Casimir bounds for spins 1 on a triangulated polyhedron with 9 vertices

All 9 sites have spin s = 1. H = Σ J Sᵢ·Sⱼ over 21 bonds:
J = 2 on 1–2, 1–6, 2–4, 4–8, 6–7, 7–8
J = 1 on 1–3, 1–9, 2–3, 2–9, 3–4, 3–5, 3–6, 4–5, 4–9, 5–6, 5–7, 5–8, 6–9, 7–9, 8–9
Bound E₀, the lowest of its 19,683 energies, by splitting H into solvable pieces.

Bounds are rounded outwards (lower ones down, upper ones up). Gaps, the slack and its shares come from the printed numbers.

If H is a sum of pieces, E₀ is at least the sum of their lowest eigenvalues. S(A) sums the spins on the sites A, so S(A)² = Σ s(s+1) + 2Σ Sᵢ·Sⱼ. Two such spins of sizes a and b, coupled to c (written a ⊗ b → c), have S(A)·S(B) = [c(c+1) − a(a+1) − b(b+1)]/2. Images are under the 4 symmetries generated by (1 2)(4 6)(7 8) and (1 7)(2 8)(3 5).

Minimizing each bond, E₀ ≥ −6×2×1×(1 + 1) − 15×1×(1 + 1) = −54. That would need S₉·S(1,2,4,6,7,8) = −6×2 = −12, below its minimum −7.

A star is a site with some of its neighbours. A linear program shares the couplings among stars:
  S₁·S(2,3,6,9) ≥ −1×(4 + 1) = −5; likewise S₂·S(1,3,4,9), S₇·S(5,6,8,9) and S₈·S(4,5,7,9)
  0.5 S₄·S(2,3,8,9) ≥ −0.5×1×(4 + 1) = −2.5; likewise S₄·S(2,5,8,9), S₆·S(1,3,7,9) and S₆·S(1,5,7,9)
  0.5 S₃·S(4,5,6) ≥ −0.5×1×(3 + 1) = −2; likewise S₅·S(3,4,6)
Pairs in several pieces get their full J: 2×1 = 2 on 1–2; 1 + 2×0.5 = 2 on 1–6; 2×0.5 = 1 on 3–4, 3–5, 4–9 (and pairs equivalent by symmetry). So E₀ ≥ −4×5 − 4×2.5 − 2×2 = −34. No weights do better: ⟨Sᵢ·Sⱼ⟩ = −1.75 on 1–2, 7–8; −1 on 1–3, 1–9, 2–3, 2–9, 3–4, 3–6, 4–5, 5–6, 5–7, 5–8, 7–9, 8–9; −1.25 on 1–6, 2–4, 4–8, 6–7; −2 on 3–5; −1.5 on 4–9, 6–9 obeys all such inequalities at this energy. But it makes S(3,4,5)² = 6 + 2×(−2×1 − 2) = −2, below its minimum 0.

Adding triangles:
  0.5 S₁·S(2,6) ≥ −0.5×1×(2 + 1) = −1.5; likewise S₂·S(1,4), S₇·S(6,8) and S₈·S(4,7)
  0.25 S(1,2,3)² ≥ 0; likewise S(5,7,8)²
  0.25 S(1,2,9)² ≥ 0; likewise S(7,8,9)²
  0.25 S(1,3,6)² ≥ 0; likewise S(2,3,4)², S(4,5,8)² and S(5,6,7)²
  0.25 S(1,6,9)² ≥ 0; likewise S(2,4,9)², S(4,8,9)² and S(6,7,9)²
  0.25 S(3,4,5)² ≥ 0; likewise S(3,5,6)²
  0.5 S₄·S(2,8) ≥ −0.5×1×(2 + 1) = −1.5; likewise S₆·S(1,7)
Pairs in several pieces get their full J: 4×0.5 = 2 on 1–2, 1–6; 2×0.5 = 1 on 1–3, 1–9, 3–4, 3–5, 4–9 (and pairs equivalent by symmetry). Subtract the squares' s(s+1) terms, 10.5×2 = 21. So E₀ ≥ −4×1.5 − 2×1.5 − 21 = −30. Bicliques such as S(3,9)·S(1,2,4,6) gain nothing.

S(A)², S(B)² and S(A)·S(B) commute, so mixed pieces are solvable too, bonded or not:
  (1/4) S₉·S(1…8) + (1/4) S(1…8)² is least at 1 ⊗ 1 → 0: (1/4)×(−2) + (1/4)×2 = 0
  (1/6) S₄·S(2,3,5,6,8,9) + (1/48) S(2,3,5,6,8,9)² is least at 1 ⊗ 4 → 3: (1/6)×(−5) + (1/48)×20 = −5/12 [2 images]
  (3/8) S₉·S(1,2,4,6,7,8) + (1/4) S(1,2,4,6,7,8)² is least at 1 ⊗ 1 → 0: (3/8)×(−2) + (1/4)×2 = −1/4
  −(1/2) S₁·S(4,5,7,8) + (1/8) S(4,5,7,8)² is least at 1 ⊗ 2 → 3: −(1/2)×2 + (1/8)×6 = −1/4 [4 images]
  −(1/24) S(1,7)·S(3,4,5) − (3/16) S(1,7)² + (1/48) S(3,4,5)² is least at 2 ⊗ 2 → 4: −(1/24)×4 − (3/16)×6 + (1/48)×6 = −7/6 [2 images]
  (1/4) S₁·S(2,6,9) + (1/24) S(2,6,9)² is least at 1 ⊗ 3 → 2: (1/4)×(−4) + (1/24)×12 = −1/2 [4 images]
  −(2/3) S₄·S(1,6,7) + (1/6) S(1,6,7)² is least at 1 ⊗ 2 → 3: −(2/3)×2 + (1/6)×6 = −1/3 [2 images]
  −(1/3) S₉·S(3,5) + (1/6) S(3,5)² is least at 1 ⊗ 1 → 2: −(1/3)×1 + (1/6)×2 = 0
  −(1/6) S₁·S₄ ≥ −(1/6)×1×1 = −1/6; likewise S₂·S₆, S₄·S₇ and S₆·S₈
Pairs in several pieces get their full J: 2×1/2 + 4×1/4 = 2 on 1–2; 1/2 + 2×1/4 + 1/24 − 1/24 = 1 on 1–3; 2×1/2 + 1/4 + 1/12 + 1/24 − 1/24 − 1/6 − 1/2 − 2/3 = 0 on 1–4; 1/2 + 1/24 − 1/24 − 1/2 = 0 on 1–5; 2×1/2 + 1/3 + 2×1/4 + 1/6 = 2 on 1–6; 2×1/2 + 1/3 + 1/24 − 3/8 − 2×1/2 = 0 on 1–7; 2×1/2 − 2×1/2 = 0 on 1–8; 3/8 + 2×1/4 + 1/12 + 1/24 = 1 on 1–9; 1/2 + 1/4 + 1/6 + 2×1/24 = 1 on 3–4; 1/2 + 1/3 + 4×1/24 = 1 on 3–5; 1/4 + 2×1/24 − 1/3 = 0 on 3–9; 2×1/2 + 2×1/6 − 2×2/3 = 0 on 4–6; 3/8 + 1/4 + 1/6 + 2×1/12 + 1/24 = 1 on 4–9 (and pairs equivalent by symmetry). Subtract the squares' s(s+1) terms, (167/24)×2 = 167/12. So E₀ ≥ −2×5/12 − 1/4 − 4×1/4 − 2×7/6 − 4×1/2 − 2×1/3 − 4×1/6 − 167/12 = −65/3.

Any state's mean energy bounds E₀ from above. A collinear state with 2, 3, 6, 8 down frustrates 1–9, 2–3, 3–6, 4–5, 4–9, 5–7, 7–9 and gives −6×2 − 8×1 + 7×1 = −13. In a coupled state Sᵢ acts as gᵢS(A) (projection theorem), with g = 1 at first. Joining A to B adds the energy K times the product S(A)·S(B), where K = Σ J gᵢgⱼ over the bonds between them:
  Align S(2,6) to 2: g = 1/2.
  Align S(4,7) to 2: g = 1/2.
  S(4,7) with S₈, 2 ⊗ 1 → 1: product (2 − 6 − 2)/2 = −3, K = 2×2×(1/2) = 2, energy −6; g scales by (6 − 3)/2 = 3/2 and −1/2.
  S₃ with S₅, 1 ⊗ 1 → 0: product (0 − 2 − 2)/2 = −2, K = 1, energy −2.
  S₁ with S(4,7,8), 1 ⊗ 1 → 2: product (6 − 2 − 2)/2 = 1, K = 0, energy 0; g scales by 1/2 and 1/2.
  S(1,4,7,8) with S₉, 2 ⊗ 1 → 2: product (6 − 6 − 2)/2 = −1, K = 1×(1/2) + 2×1×(3/8) + 1×(−1/4) = 1, energy −1; g scales by (6 − 1)/6 = 5/6 and 1/6.
  S(1,4,7,8,9) with S(2,6), 2 ⊗ 2 → 0: product (0 − 6 − 6)/2 = −6, K = 2×2×(5/12)×(1/2) + 2×2×(5/16)×(1/2) + 2×1×(1/6)×(1/2) = 1.625, energy −9.75.
So E₀ ≤ −6 − 2 − 1 − 9.75 = −18.75, with S = 0.

method | certified E₀ | relative gap to −20.128
21 bonds | ≥ −54.000 | 168%
+ 205 stars | ≥ −34.000 | 69%
+ 14 triangles | ≥ −30.000 | 49%
+ 42 bicliques | ≥ −30.000 | 49%
21 pieces as above | ≥ −21.667 | 7.6%
SDP, ⟨O†O⟩ ≥ 0 for O linear in the spins (13 moments, <0.1 s) | ≥ −27.787 | 38%
SDP, O quadratic (204 moments, 0.1 s) | ≥ −20.571 | 2.2%
collinear | ≤ −13.000 | 35%
coupled | ≤ −18.750 | 6.8%
diagonalization (blocks ≤ 750, 0.4 s) | −20.129 to −20.128 | 0

Uncertified ⟨Sᵢ·Sⱼ⟩, averaged over images, in the ground state (coupled state in brackets): −1.242 (−1.375) on 1–2, −0.180 (0.000) on 1–3, −1.310 (−1.156) on 1–6, −0.344 (−0.281) on 1–9, −0.014 (0.000) on 3–4, −1.924 (−2.000) on 3–5, −0.300 (−0.438) on 4–9. The last split's slack, −20.128 + 21.667 = 1.539, divides among its pieces by how far their means in that state (from unrounded correlations) exceed their minima:
piece | mean | minimum | share with images
−0.5 S₁·S(4,5,7,8) + 0.125 S(4,5,7,8)² | −0.056 | −0.25 | 50%
−(2/3) S₄·S(1,6,7) + (1/6) S(1,6,7)² | −0.225 | −1/3 | 14%
0.25 S₁·S(2,6,9) + (1/24) S(2,6,9)² | −0.457 | −0.5 | 11%
−(1/24) S(1,7)·S(3,4,5) − 0.1875 S(1,7)² + (1/48) S(3,4,5)² | −1.092 | −7/6 | 10%
−(1/6) S₁·S₄ | −0.142 | −1/6 | 6%
(1/6) S₄·S(2,3,5,6,8,9) + (1/48) S(2,3,5,6,8,9)² | −0.387 | −5/12 | 4%
0.375 S₉·S(1,2,4,6,7,8) + 0.25 S(1,2,4,6,7,8)² | −0.215 | −0.25 | 2%
−(1/3) S₉·S(3,5) + (1/6) S(3,5)² | 0.033 | 0 | 2%
0.25 S₉·S(1…8) + 0.25 S(1…8)² | 0 | 0 | 0%
Rounding makes the shares total 99%.

Diagonalization finds S = 0 for the ground state. It puts other total spins, led by 1, above −19.650, so at least 0.478 higher.